The mixture A₅B₅C₃ in a three-dimensional trap, with Coulomb forces

Five bosons A of mass 2, five bosons B of mass 6 and three bosons C of mass 1 move in ℝ³, each with p²/2m + ½mx² (ħ = ω = 1). A pair at distance r has V = 0.1/r for AA, V = 0.3/r for AB, V = 0.1/r for AC, V = 0.9/r for BB, V = 0.3/r for BC and V = 0.1/r for CC. E is the ground-state energy.

Bounds, including those on the pairs' levels, are rounded outwards (lower ones down, upper ones up). The gap and its percentage come from the printed numbers.

The total mass is 10 + 30 + 3 = 43. Post's identity makes H − 3/2 a sum of pair terms ½wp² + ½kr² + V, with k = mm′/43 and w = (m + m′)²/(43mm′). Bazley's projection certifies their levels.
pair | number | k | w | √(wk) | first order | level ≥
AA | 10 | 4/43 | 4/43 | 0.09302 | 0.1395 + 0.1128 | 0.2387
AB | 25 | 12/43 | 16/129 | 0.18605 | 0.2791 + 0.4146 | 0.6146
AC | 15 | 2/43 | 9/86 | 0.06977 | 0.1047 + 0.0921 | 0.1848
BB | 10 | 36/43 | 4/43 | 0.27907 | 0.4186 + 1.7590 | 1.5689
BC | 15 | 6/43 | 49/258 | 0.1628 | 0.2442 + 0.3134 | 0.5037
CC | 3 | 1/43 | 4/43 | 0.04651 | 0.0698 + 0.0798 | 0.1369
So E ≥ 1.5 + 10 × 0.2387 + 25 × 0.6146 + 15 × 0.1848 + 10 × 1.5689 + 15 × 0.5037 + 3 × 0.1369 = 45.6792.

The internal kinetic energy of A₅, B₅ and C₃ can be reshared, since any normalized mix of pᵢ − P/N, pⱼ − P′/N′ and two species' relative momentum is conjugate to r, with P and P′ their total momenta. A share s from N bosons of total mass M gives like pairs w = 4s/M, and n unlike pairs √w = Σ√(s(N − 1)²/Mn) + √((M + M′)²/43MM′n). A gives 0.274 (was 10/43) to AA, 0.648 (was 30/43) to AB and 0.078 (was 3/43) to AC; B gives 0.267 (was 10/43) to AB, 0.649 (was 30/43) to BB and 0.084 (was 3/43) to BC; C gives 0.258 (was 10/43) to AC, 0.672 (was 30/43) to BC and 0.07 (was 3/43) to CC (1.7 s to optimize).
pair | w, rounded down | √(wk) | first order | level ≥
AA | 0.274 × 2/5 ≥ 0.10960 | 0.1010 | 0.1515 + 0.1083 | 0.2479
AB | [√(0.648 × 8/125) + √(0.267 × 8/375) + √(16/3225)]² ≥ 0.12218 | 0.18465 | 0.2770 + 0.4162 | 0.6131
AC | [√(0.078 × 8/75) + √(0.258 × 4/45) + √(169/19350)]² ≥ 0.11296 | 0.07248 | 0.1087 + 0.0904 | 0.1879
BB | 0.649 × 2/15 ≥ 0.086533 | 0.26916 | 0.4037 + 1.7911 | 1.5596
BC | [√(0.084 × 8/225) + √(0.672 × 4/45) + √(121/6450)]² ≥ 0.19011 | 0.16287 | 0.2443 + 0.3133 | 0.5037
CC | 0.07 × 4/3 ≥ 0.093333 | 0.04659 | 0.0699 + 0.0797 | 0.1370
Now E ≥ 1.5 + 10 × 0.2479 + 25 × 0.6131 + 15 × 0.1879 + 10 × 1.5596 + 15 × 0.5037 + 3 × 0.1370 = 45.6875.

From above take exp(−½Σar²), with a = 0.071 for AA, 0.17 for AB, 0.034 for AC, 0.23 for BB, 0.088 for BC and 0.015 for CC. A pair has ⟨r²⟩ = (3/2)R and ⟨1/r⟩ = 2/√(πR), where R is its resistance in a network of conductances a. Modes within A have stiffness 5 × 0.071 + 5 × 0.17 + 3 × 0.034 = 1.307, within B have stiffness 5 × 0.17 + 5 × 0.23 + 3 × 0.088 = 2.264 and within C have stiffness 5 × 0.034 + 5 × 0.088 + 3 × 0.015 = 0.655. Energies are rounded up.
pair | R | (3/4)a(1/m + 1/m′) | (3/4)kR | ⟨V⟩ | all such pairs
AA | 2/1.307 ≈ 1.530 | 0.0533 | 0.1068 | 0.0913 | 2.5140
AB | (4/5)/1.307 + (4/5)/2.264 + 1/4.618 ≈ 1.182 | 0.0850 | 0.2474 | 0.3114 | 16.0950
AC | (4/5)/1.307 + (2/3)/0.655 + 1/1.517 ≈ 2.289 | 0.0383 | 0.0799 | 0.0746 | 2.8920
BB | 2/2.264 ≈ 0.8834 | 0.0575 | 0.5547 | 1.0805 | 16.9270
BC | (4/5)/2.264 + (2/3)/0.655 + 1/1.7754 ≈ 1.9344 | 0.0770 | 0.2025 | 0.2434 | 7.8435
CC | 2/0.655 ≈ 3.053 | 0.0225 | 0.0533 | 0.0646 | 0.4212
With the centre of mass, E ≤ 48.1927.

So 45.6875 ≤ E ≤ 48.1927. The gap 2.5052 is 10% of the trial state's Σ|⟨V⟩| = 24.5, and resharing gained little. Gaussians of the unrounded widths overshoot the reshared levels by totals of 0.0392 for AA, 0.5806 for AB, 0.0542 for AC, 1.4907 for BB, 0.2386 for BC and 0.0115 for CC, leaving 0.0904 for the trial state's extra kinetic energy and rounding.

Scaling every V gives:
V for AB | A's share to AB | Post | reshared | upper
0.06/r | 0.675 | 25.979 | 25.992 | 26.197
1.2/r | 0.681 | 95.038 | 95.038 | 107.074